Bounds on the spin states of a linear bridge between formally e_g¹ and e_g² ions

The cluster has five orbitals and five electrons, with model parameters in eV:
- ions A and B: orbitals z² and x²−y² at ε = −2, with x²−y² raised by 1; U = 3, J = 0.5
- ligand L: orbital z at ε = 0; no interaction
Each atom has Σ εᵢnᵢ + U Σ nᵢ↑nᵢ↓, plus Kanamori's (U − 5J/2)nᵢnⱼ − 2J Sᵢ·Sⱼ + J(c†ᵢ↑c†ᵢ↓cⱼ↓cⱼ↑ + h.c.) for each pair of its orbitals. The hopping −t Σσ (c†ᵢσ cⱼσ + h.c.) has t = 0.8 for A(z²)–L(z) and B(z²)–L(z).

E(S) is this finite model's lowest energy with total spin S, measured from −3.5 eV, the rounded minimum without hopping. Which spin is lowest, and how much of the Hilbert space does a proof need?

Bounds are rounded outwards (lower ones down, upper ones up, after a tiny safety margin that can shift even round values). Unless stated otherwise, differences and percentages come from the printed numbers, and those marked ≤ are rounded up.

Write n(s) for an atom with n electrons and spin s. The atomic multiplets used below are
- A and B: 0(0) at 0; 1(1/2) at −2 and −1; 2(1) at −1.5; 2(0) at −1.118, −0.5 and 1.118; 3(1/2) at 1.5
- L: 0 for any filling

Sort the states of spin S into classes by the multiplet on each atom, merging classes that differ by a symmetry of the bond pattern. If a state's parts have lengths xₖ, then ⟨H⟩ ≥ Σ fₖxₖ² − 2Σ τₖₗxₖxₗ, where fₖ is class k's atomic energy and τₖₗ, for l < k, is the norm of the hopping between two classes. So this comparison matrix's lowest eigenvalue bounds E(S) from below. H also conserves the parity of the electron count in each of {A(z²), L(z), B(z²)}, A(x²−y²) and B(x²−y²), so each parity sector can have its own matrix, and E(S) is at least the least of their bounds. Numerically a lowest state lies in (even, odd, even) for S = 1/2 and (odd, odd, odd) for S = 3/2. There the matrix has 16 classes for S = 1/2 and five classes for S = 3/2, of which the table lists the main ones.

class | A L B | f | τ to earlier rows, S = 1/2 | τ to earlier rows, S = 3/2 | x² at the bound, S = 3/2 | true weight
1 | 2(1) 2(0) 1(1/2) | 0 | – | no such state | – | –
2 | 2(1) 1(1/2) 2(1) | 0.5 | no such state | – | 0.536 | 0.536
3 | 2(1) 1(1/2) 2(0) | 0.882 | 0.779 to 1 | no such state | – | –
4 | 2(0) 2(0) 1(1/2) | 1 | – | no such state | – | –
5 | 2(1) 2(0) 1(1/2) | 1 | no such state | 1.26 to 2 | 0.342 | 0.342
6 | 2(0) 2(0) 1(1/2) | 1.382 | 0.980 to 3 | no such state | – | –
7 | 2(1) 1(1/2) 2(0) | 1.5 | no such state | 0.566 to 5 | 0.038 | 0.038
8 | 2(0) 1(1/2) 2(0) | 1.882 | 0.779 to 4, 0.566 to 6 | no such state | – | –
9 | 3(1/2) 1(1/2) 1(1/2) | 3 | 0.800 to 1, 0.800 to 4 | no such state | – | –
10 | 2(1) 1(1/2) 2(0) | 3.118 | 0.184 to 1 | no such state | – | –
11 | 3(1/2) 0(0) 2(1) | 3.5 | no such state | 1.26 to 2, 0.566 to 7 | 0.066 | 0.066
12 | 3(1/2) 0(0) 2(0) | 3.882 | 0.980 to 3, 0.566 to 8, 1.10 to 9 | no such state | – | –
13 | 3(1/2) 1(1/2) 1(1/2) | 4 | no such state | 0.800 to 5, 0.800 to 11 | 0.018 | 0.018
14 | 3(1/2) 2(0) 0(0) | 5 | 1.13 to 9 | no such state | – | –

With their entries unrounded, the whole matrices' lowest eigenvalues are at least −0.9112 and −0.9554. Next, keep all states below a cut in f. Alone they give an upper bound. Keeping their coupling to the rest, whose own block is replaced by floors from its comparison matrix, gives a lower bound. For S = 3/2 the cuts keep 6, 10, 24 and 24 of 24 states. The last row is a verified diagonalization, and the others took 0.2 s in all.

method | E(1/2) | E(3/2)
classes by charge alone | ≥ −1.597 | ≥ −1.456
classes by multiplet | ≥ −0.912 | ≥ −0.956
classes by multiplet and parity | ≥ −0.912 | ≥ −0.956
cut at 1 eV | [−0.912, −0.453] | [−0.956, −0.453]
cut at 3 eV | [−0.912, −0.618] | [−0.956, −0.602]
cut at 6 eV | [−0.867, −0.865] | [−0.956, −0.955]
cut at 10 eV | [−0.867, −0.866] | [−0.956, −0.955]
all states | [−0.8661, −0.8660] | [−0.9554, −0.9553]

For S = 3/2 the multiplet bound in the sector shown is tight to 10⁻⁶ eV before rounding. The ground state is a quartet, as the same diagonalization puts the spins not shown at or above 0.49 eV, and the doublet is 89.2 to 89.4 meV higher. Given its upper bound, the rows down to classes by multiplet already exclude the other spin shown.

With every hopping scaled, the bound by multiplet and parity and a numerical eigenvector give these brackets.

factor | E(1/2) | E(3/2) | width/|E(3/2)|
0.25 | [−0.05762, −0.05730] | [−0.05427, −0.05424] | ≤0.06%
0.5 | [−0.2349, −0.2300] | [−0.19393, −0.19365] | 0.14%
1.5 | [−1.952, −1.777] | [−1.95492, −1.95491] | ≤0.01%
2 | [−3.127, −2.803] | [−3.00218, −3.00217] | ≤0.01%